Diamagnetism and the Landau bound combined

(a) A particle in the plane has H = Π² + V, where Π = p − A and ħ = 2m = 1. The field curl A is B = 3r + 2, and V = r⁴/2 + 3r². Enclose its lowest energy E₀ over all angular momenta.
(b) As in (a), with B = 3r + 4.
(c) As in (a), with B = 3r + 8.

Bounds are rounded outwards (lower ones down, upper ones up). Gaps and percentages come from the rounded numbers as printed.

(a) As [Π₁, Π₂] = iB, Π² − B is a square. By the diamagnetic inequality also Π² ≥ div W − W² for any radial field W, with div W = W′ + W/r. Mixing them in shares θ and 1 − θ gives H ≥ U = V + θB + (1 − θ)(div W − W²).

θ = 1 has U = r⁴/2 + 3r² + 3r + 2, and so E₀ ≥ 2.

θ = 0 with W = r²/5 + 9r/5 has
  U = r⁴/2 + 3r² + (−r⁴/25 − 18r³/25 − 81r²/25 + 3r/5 + 18/5) = 23r⁴/50 − 18r³/25 − 6r²/25 + 3r/5 + 18/5
  U − 18/5 = 23r⁴/50 − 18r³/25 − 6r²/25 + 3r/5 = r(r − 4/3)²(23r/50 + 1229/4575) + (363/1525)r(r − 71/99)² ≥ 0
so E₀ ≥ 18/5 = 3.6.

θ = 1/2 with W = 17r/6 + 1/6 has
  U = r⁴/2 + 3r² + (1/2)(3r + 2) + (1/2)(−289r²/36 − 17r/18 + 203/36 + 1/(6r)) = r⁴/2 − 73r²/72 + 37r/36 + 275/72 + 1/(12r)
  r(U − 17/4) = r⁵/2 − 73r³/72 + 37r²/36 − 31r/72 + 1/12 = (r − 1/2)²[(r − 1/2)²(r/2 + 1) + 17r/72 + 5/384] + (1/1152)(r − 9/2)² ≥ 0
so E₀ ≥ 17/4 = 4.25.

Upper bound. Take A azimuthal, of size r² + r. Radial states see the potential 3r⁴/2 + 2r³ + 4r². The state ψ = e^(−a²r²/2) has ⟨rⁿ⁺²⟩/⟨rⁿ⟩ = (n + 2)/(2a²) and ⟨r⟩ = √π/(2a), and kinetic energy a². So ⟨H⟩ = a² + 3/a⁴ + 3√π/(2a³) + 4/a², which has a minimum near a = 1.70, and a = 5/3 gives E₀ ≤ 25/9 + 243/625 + 81√π/250 + 36/25 < 5.181.

So 4.250 ≤ E₀ ≤ 5.181, a gap of 23% of ⟨Π²⟩ (4.00). Numerically (uncertified) E₀ ≈ 5.1628. On the same scale the lower bounds 2.000, 3.600 and 4.250 miss it by 79%, 39% and 23%, and the upper by 0.46%.

(b) θ = 1 has U = r⁴/2 + 3r² + 3r + 4, and so E₀ ≥ 4.

θ = 0 with W = 2r has
  U = r⁴/2 + 3r² + (4 − 4r²) = r⁴/2 − r² + 4
  U − 7/2 = r⁴/2 − r² + 1/2 = (1/2)(r² − 1)² ≥ 0
so E₀ ≥ 7/2 = 3.5.

θ = 3/4 with W = 13r/3 + 1/6 has
  U = r⁴/2 + 3r² + (3/4)(3r + 4) + (1/4)(−169r²/9 − 13r/9 + 311/36 + 1/(6r)) = r⁴/2 − 61r²/36 + 17r/9 + 743/144 + 1/(24r)
  r(U − 17/3) = r⁵/2 − 61r³/36 + 17r²/9 − 73r/144 + 1/24 = (r − 1)²[(r − 1/4)²(r/2 + 17/288) + (343/288)(r − 5/28)²] + 11r³/48 ≥ 0
so E₀ ≥ 17/3 > 5.666.

Upper bound. Take A azimuthal, of size r² + 2r. Radial states see the potential 3r⁴/2 + 4r³ + 7r². The state ψ = e^(−a²r²/2) has ⟨rⁿ⁺²⟩/⟨rⁿ⟩ = (n + 2)/(2a²) and ⟨r⟩ = √π/(2a), and kinetic energy a². So ⟨H⟩ = a² + 3/a⁴ + 3√π/a³ + 7/a², which has a minimum near a = 1.89, and a = 11/6 gives E₀ ≤ 121/36 + 3888/14641 + 648√π/1331 + 252/121 < 6.573.

So 5.666 ≤ E₀ ≤ 6.573, a gap of 16% of ⟨Π²⟩ (5.63). Numerically (uncertified) E₀ ≈ 6.5457. On the same scale the lower bounds 4.000, 3.500 and 5.666 miss it by 45%, 54% and 16%, and the upper by 0.48%.

(c) θ = 1 has U = r⁴/2 + 3r² + 3r + 8, and so E₀ ≥ 8.

θ = 0 with W = 2r has
  U = r⁴/2 + 3r² + (4 − 4r²) = r⁴/2 − r² + 4
  U − 7/2 = r⁴/2 − r² + 1/2 = (1/2)(r² − 1)² ≥ 0
so E₀ ≥ 7/2 = 3.5.

θ = 9/10 with W = 7r + 1/2 has
  U = r⁴/2 + 3r² + (9/10)(3r + 8) + (1/10)(−49r² − 7r + 55/4 + 1/(2r)) = r⁴/2 − 19r²/10 + 2r + 343/40 + 1/(20r)
  r(U − 73/8) = r⁵/2 − 19r³/10 + 2r² − 11r/20 + 1/20 = (r − 1)²[(32/35)(r − 7/32)² + r³/2 + 3r²/35] + (5/32)(r − 1/5)² ≥ 0
so E₀ ≥ 73/8 = 9.125.

Upper bound. Take A azimuthal, of size r² + 4r. Radial states see the potential 3r⁴/2 + 8r³ + 19r². The state ψ = e^(−a²r²/2) has ⟨rⁿ⁺²⟩/⟨rⁿ⟩ = (n + 2)/(2a²) and ⟨r⟩ = √π/(2a), and kinetic energy a². So ⟨H⟩ = a² + 3/a⁴ + 6√π/a³ + 19/a², which has a minimum near a = 2.28, and a = 7/3 gives E₀ ≤ 49/9 + 243/2401 + 162√π/343 + 171/49 < 9.873.

So 9.125 ≤ E₀ ≤ 9.873, a gap of 8.1% of ⟨Π²⟩ (9.24). Numerically (uncertified) E₀ ≈ 9.8571. On the same scale the lower bounds 8.000, 3.500 and 9.125 miss it by 20%, 69% and 7.9%, and the upper by 0.17%.